A quantum Hall bilayer at total filling 2/5 of the lowest Landau level, with bare Coulomb repulsion

Spin-polarized electrons, half in each of two infinite planes, are confined to the lowest Landau level, at total filling ν = 2/5, with no tunnelling. Lengths are in magnetic lengths ℓ, and energies in e²/ℓ. The pair potential is v(r) = 1/r, with transform v̂(k) = 2π/k. Between the layers it is v_o = v(√(r² + d²)), for separations d = 0.4, 1.5 and 4. We bound ε, the least interaction energy per particle less the uniform mean field, in this projected model.

Bounds are rounded outwards: lower ones and their terms down, and upper ones (the trial states' energies) up. Gaps and percentages come from the printed numbers.

A particle has on average aₘ ≥ 0 partners of relative angular momentum m in its own layer, and bₘ ≥ 0 in the other. The guiding centres Rⱼ have three nonnegative structure factors s = ⟨|Σⱼσⱼ exp(ik·Rⱼ)|²⟩/N, averaged over angles. In s₊, σ = 1 and the mean density's peak is removed; in s₋, σ = ±1 by layer; and in sₓ, σ flips the layer. With [f] = ∫s f exp(−x/2) dx, x = k² and Laguerre's Lₘ(x),

aₘ = 2/5 − 2(−1)ᵐ + ([Lₘ]₊ + [Lₘ]₋)/2, bₘ = 2/5 + ([Lₘ]₊ − [Lₘ]₋)/2, [Lₘ]ₓ = (−1)ᵐ(2 − bₘ).

The last relation holds because swapping a pair's labels is, by the statistics, swapping its positions. Likewise aₘ = 0 for even m. With U_± = (v̂ ± v̂_o)/(8π), ε = ε₀ + ([U₊]₊ + [U₋]₋)/2, where ε₀ = −½∫(U₊ + U₋) exp(−x/2) dx = −0.62666, rounded down. Since s ≥ 0, any W ≤ U has [W] ≤ [U], and any Y ≥ 0 has [Y] ≥ 0. A certificate is a W whose moment the constraints bound from below. Interval arithmetic proves each inequality for all x > 0.

d = 0.4.
W₊ = 0.291L₀ + 0.038L₁ = 0.329 − 0.038x ≤ U₊
W₋ = 0.081L₀ + 0.005L₁ = 0.086 − 0.005x ≤ U₋

x | 0.5 | 1 | 2 | 3.3 | 7 | 10 | 15
U₊ | 0.6200 | 0.4176 | 0.2772 | 0.2042 | 0.1273 | 0.1014 | 0.0783
W₊ | 0.3100 | 0.2910 | 0.2530 | 0.2036 | 0.0630 | −0.0510 | −0.2410
U₋ | 0.0871 | 0.0824 | 0.0764 | 0.0711 | 0.0617 | 0.0567 | 0.0508
W₋ | 0.0835 | 0.0810 | 0.0760 | 0.0695 | 0.0510 | 0.0360 | 0.0110

So [W₊]₊ + [W₋]₋ = 0.658 − 0.658ν + 0.21b₀ + 0.043a₁ + 0.033b₁, and ε ≥ −0.6267 + 0.1974 = −0.4293.

d = 1.5.
W₊ = 0.21L₀ + 0.03L₁ = 0.24 − 0.03x ≤ U₊
W₋ = 0.18L₀ + 0.03L₁ = 0.21 − 0.03x ≤ U₋

x | 0.5 | 1 | 2 | 3.3 | 7 | 10 | 15
U₊ | 0.4760 | 0.3058 | 0.1980 | 0.1466 | 0.0963 | 0.0797 | 0.0647
W₊ | 0.2250 | 0.2100 | 0.1800 | 0.1410 | 0.0300 | −0.0600 | −0.2100
U₋ | 0.2311 | 0.1942 | 0.1556 | 0.1286 | 0.0927 | 0.0784 | 0.0644
W₋ | 0.1950 | 0.1800 | 0.1500 | 0.1110 | 0 | −0.0900 | −0.2400

So [W₊]₊ + [W₋]₋ = 0.66 − 0.48ν + 0.03b₀ + 0.06a₁, and ε ≥ −0.62666 + 0.23400 = −0.39266.

d = 4.
W₊ = 0.205L₀ + 0.0315L₁ = 0.2365 − 0.0315x ≤ U₊
W₋ = W₊ ≤ U₋
Y = 0.001L₀ ≥ 0

x | 0.5 | 1 | 2.5 | 4 | 7 | 10 | 15
U₊ | 0.3745 | 0.2546 | 0.1584 | 0.1250 | 0.0945 | 0.0791 | 0.0645
W₊ | 0.2208 | 0.2050 | 0.1578 | 0.1105 | 0.0160 | −0.0785 | −0.2360
U₋ | 0.3327 | 0.2454 | 0.1578 | 0.1250 | 0.0945 | 0.0791 | 0.0645
Y | 0.0010 | 0.0010 | 0.0010 | 0.0010 | 0.0010 | 0.0010 | 0.0010

So [W₊]₊ + [W₋]₋ − [Y]ₓ = 0.692 − 0.473ν + 0.001b₀ + 0.063a₁, and ε ≥ −0.62666 + 0.25140 = −0.37526.

Upper bounds come from Hartree–Fock states. In a coherent one every electron is in the layers' even superposition, and in a staggered one each layer has its own shifted copy of the pattern.

State | d = 0.4 | d = 1.5 | d = 4
coherent uniform occupation | −0.218 | −0.1769 | −0.1489
coherent stripes | −0.357 (period 4.2) | −0.3009 (period 4.3) | −0.2500 (period 4.3)
coherent triangular Wigner crystal | −0.377 | −0.3172 | −0.2627
coherent triangular crystal of 2-particle bubbles | −0.357 | −0.3026 | −0.2517
staggered stripes | −0.356 (period 8.2) | −0.3006 (period 6.5) | −0.2852 (period 5.1)
staggered triangular Wigner crystal | −0.356 | −0.3314 | −0.3224
staggered square Wigner crystal | −0.373 | −0.3364 | −0.3207

Optimized lower bounds follow, first from the pair constraints up to a given m, and last with one group of them left out.

Constraints | d = 0.4 | d = 1.5 | d = 4 | Time
s ≥ 0 alone | −0.627 | −0.6267 | −0.6267 | –
m ≤ 1 | −0.429 | −0.3837 | −0.3738 | 0.08 s
m ≤ 3 | −0.423 | −0.3664 | −0.3457 | 0.09 s
m ≤ 5 | −0.423 | −0.3650 | −0.3393 | 0.1 s
m ≤ 7 | −0.423 | −0.3649 | −0.3384 | 0.1 s
m ≤ 11 | −0.423 | −0.3644 | −0.3383 | 0.2 s
m ≤ 15 | −0.422 | −0.3642 | −0.3382 | 0.4 s
m ≤ 19 | −0.422 | −0.3640 | −0.3381 | 0.5 s
m ≤ 19 without the statistics' zeros | −0.423 | −0.3641 | −0.3382 | –
m ≤ 18 without aₘ ≥ 0 | −0.453 | −0.4238 | −0.4202 | –
m ≤ 19 without bₘ ≥ 0 | −0.506 | −0.3782 | −0.3389 | –
m ≤ 19 without sₓ ≥ 0 | −0.422 | −0.3640 | −0.3381 | –

With gaps relative to the best trial energy:
At d = 0.4, −0.422 ≤ ε ≤ −0.377 (12%).
At d = 1.5, −0.3640 ≤ ε ≤ −0.3364 (8.2%).
At d = 4, −0.3381 ≤ ε ≤ −0.3224 (4.9%).

The first amplitudes at the relaxations' optima are uncertified, and 0 means under 0.0005.

m | 0 | 1 | 2 | 3 | 4 | 5 | 6 | 7
pseudopotential Vₘ in a layer | 0.886 | 0.443 | 0.332 | 0.277 | 0.242 | 0.218 | 0.200 | 0.186
d = 0.4, Vₘ across | 0.717 | 0.430 | 0.328 | 0.275 | 0.241 | 0.217 | 0.199 | 0.185
d = 0.4, aₘ | 0 | 0 | 0 | 0.03 | 0 | 1.90 | 0 | 0
d = 0.4, bₘ | 0 | 0 | 0 | 0.82 | 3.43 | 0 | 0 | 0
d = 1.5, Vₘ across | 0.449 | 0.347 | 0.289 | 0.252 | 0.225 | 0.206 | 0.191 | 0.178
d = 1.5, aₘ | 0 | 0 | 0 | 0 | 0 | 0.06 | 0 | 3.37
d = 1.5, bₘ | 0 | 0 | 0 | 1.93 | 2.12 | 0 | 0 | 0
d = 4, Vₘ across | 0.226 | 0.208 | 0.193 | 0.181 | 0.170 | 0.162 | 0.154 | 0.147
d = 4, aₘ | 0 | 0 | 0 | 0 | 0 | 0 | 0 | 0.97
d = 4, bₘ | 0 | 0 | 0.53 | 2.72 | 0 | 0 | 0 | 0